Glauber dynamics of a lattice gas on the square lattice

Every site of the square lattice (each site has 4 neighbours) has a particle (●) or none (○). A configuration's weight has a factor 1/3 per bond with both ends occupied and 3/2 per particle. At rate 1 each site is redrawn given the rest. Bound the generator's least nonzero decay rate Δ, for all large periodic systems whose sides are multiples of 6 cells.

All bounds and ranges are rounded outwards (lower limits down, upper ones up). The percentage width comes from the printed bounds.

Dobrushin's bound. A one-site difference between two coupled copies heals at rate 1. It spreads to a neighbour no faster than its influence, the total variation by which it changes that neighbour's law. So Δ ≥ 1 − Σ influence. Throughout, outside neighbours are treated as independent, even if shared or adjacent, which only adds cases. A site's law, as one neighbour (the partner) changes, with one row for each value of its odds:
other neighbours | odds ●:○ without the partner | P(●) if the partner is ●, ○ | influence
●●● | 1:18 | 1/55, 1/19 | 36/1045
●●○ | 1:6 | 1/19, 1/7 | 12/133
●○○ | 1:2 | 1/7, 1/3 | 4/21
○○○ | 3:2 | 1/3, 3/5 | 4/15
Here 1 − (4·4/15) is −1/15, so it fails.

Pairs. Minus the generator is a sum H of projectors hₓ = 1 − (conditional average over site x), which commute unless adjacent, so H² ≥ H + Σ{h,h′} over bonds. Also {h,h′} ≥ −c(h + h′), with c the two sites' maximal correlation given the rest. The largest distinct values:
their odds without each other | joint weights | c²
3:2, 3:2 | [[3,6], [6,4]] | 24²/(9·10·9·10) = 16/225
So the largest c equals the largest influence, and this gains nothing on Dobrushin.

The coefficient of h may depend on the other sites, which h leaves alone. An exact check shows {h,h′} + ah + a′h′ ≥ 0 with these a, listed by the site's odds without its partner, for partner ●, ○:
1:18 → 0.206, 0.032; 3:2 → 0.341, 0.206; 1:6 → 0.264, 0.08; 1:2 → 0.332, 0.161
Over its bonds, a site's a add up to 4·0.206 = 0.824 amid ●●●●; 0.032 + 3·0.264 = 0.824 amid ●●●○; 2·0.08 + 2·0.332 = 0.824 amid ●●○○; 0.341 + 3·0.161 = 0.824 amid ●○○○; 4·0.206 = 0.824 amid ○○○○. The largest possible sum is 0.824, so Δ ≥ 0.176.

Clusters. A semidefinite program shares the products in H² among the bonds and the connected sets of k sites, so that each set's Σb{h,h′} + Σah is ≥ 0 for every boundary. Then Δ ≥ 1 − Σa, summed over the sets that contain a site.
k | shapes | boundary cases | Δ ≥ (each a constant) | Δ ≥ (each a depends on the neighbours) | unknowns in the latter | seconds
2 | 1 | 10 | fails (≈ −0.067) | 0.178 | 8 | 0.03
3 | 1 | 40 | 0.0130 | 0.199 | 27 | 0.1
4 | 3 | 149 | 0.121 | 0.213 | 61 | 1
5 | 4 | 663 | 0.209 | 0.227 | 153 | 53
Without the positive products of non-neighbours, k = 5 gives 0.200.

Upper bound. Δ ≤ ⟨H²⟩/⟨H⟩ for any test function. Take Σεₓuₓ, with u = 1, 0 on ●, ○ and ε alternating in sign. With dₓ = hₓuₓ, the ratio is 1 + 2Σ_bonds Re(ε*ε′)⟨dd′⟩/Σ_sites |ε|²⟨d²⟩. Each average lies between its extremes over all boundary conditions of a surrounding patch:
patch | ⟨d²⟩ | ⟨dd′⟩ | Δ ≤
8 sites (0.01 s) | 0.121 to 0.23 | 0.0217 to 0.054 | 0.623
10 sites (0.02 s) | 0.125 to 0.221 | 0.0223 to 0.0501 | 0.597
14 sites (0.03 s) | 0.129 to 0.206 | 0.0234 to 0.0436 | 0.546
20 sites (0.7 s) | 0.151 to 0.202 | 0.025 to 0.0371 | 0.505
Per cell, the last is 1 + (−4·0.025)/(0.202). So 0.227 ≤ Δ ≤ 0.505, a width of 55% of the upper bound.